Slicing a valley into transverse oscillators

A particle in two dimensions has H = −∇² + V with V = (2x² + 1)²(y − x/4)² (ħ²/2m = 1). E₀ is its lowest energy. Bound E₀ from below by solving for y at fixed x, and from above by a trial state.

Bounds are rounded outwards (lower ones down, upper ones up). Gaps and percentages come from the rounded numbers as printed.

At fixed x the y oscillator has energy at least 2x² + 1. So E₀ is at least the lowest level of a particle on the line, for which now V = 2x² + 1. That confines, though the valley's floor is flat. Its ground state is even, so work on x > 0. For real W(x), integrating ‖ψ′ + Wψ‖² by parts gives H = A†A + U, with A = d/dx + W and U = V + W′ − W² (W(0) = 0 leaves no boundary term). As A†A ≥ 0, E₀ ≥ inf U, and a number lies under U if the difference can be written with no negative term.

With W = ax, U = (2 − a²)x² + a + 1, and inf U is largest near a = 1.41. For W = 7x/5,
  W′ = 7/5 and W² = 49x²/25
  U = x²/25 + 12/5
  U − 12/5 = x²/25 ≥ 0
so E₀ ≥ 12/5 = 2.4.

Upper bound, in the plane. Under ψ², let x and y − κx/4 be independent Gaussians with variances α and β, and means 0. The Gaussian has ⟨H⟩ = 1/(4α) + 1/(4β) + κ²/(64β) + β(12α² + 4α + 1) + (1 − κ)²(15α³/4 + 3α²/4 + α/16), and α = 3/10, β = 3/10 and κ = 4/5 give E₀ ≤ 5/6 + 5/6 + 1/30 + 123/125 + 3/400 = 5383/2000 < 2.692.

So 2.400 ≤ E₀ ≤ 2.692, a gap of 12% of the zero-point energy. Numerically (uncertified) E₀ ≈ 2.5359. On the same scale the lower bound misses it by 5.4%, and the upper by 6.2%. The problem on the line has its level near 2.4142, so slicing causes 90% of the best lower bound's miss.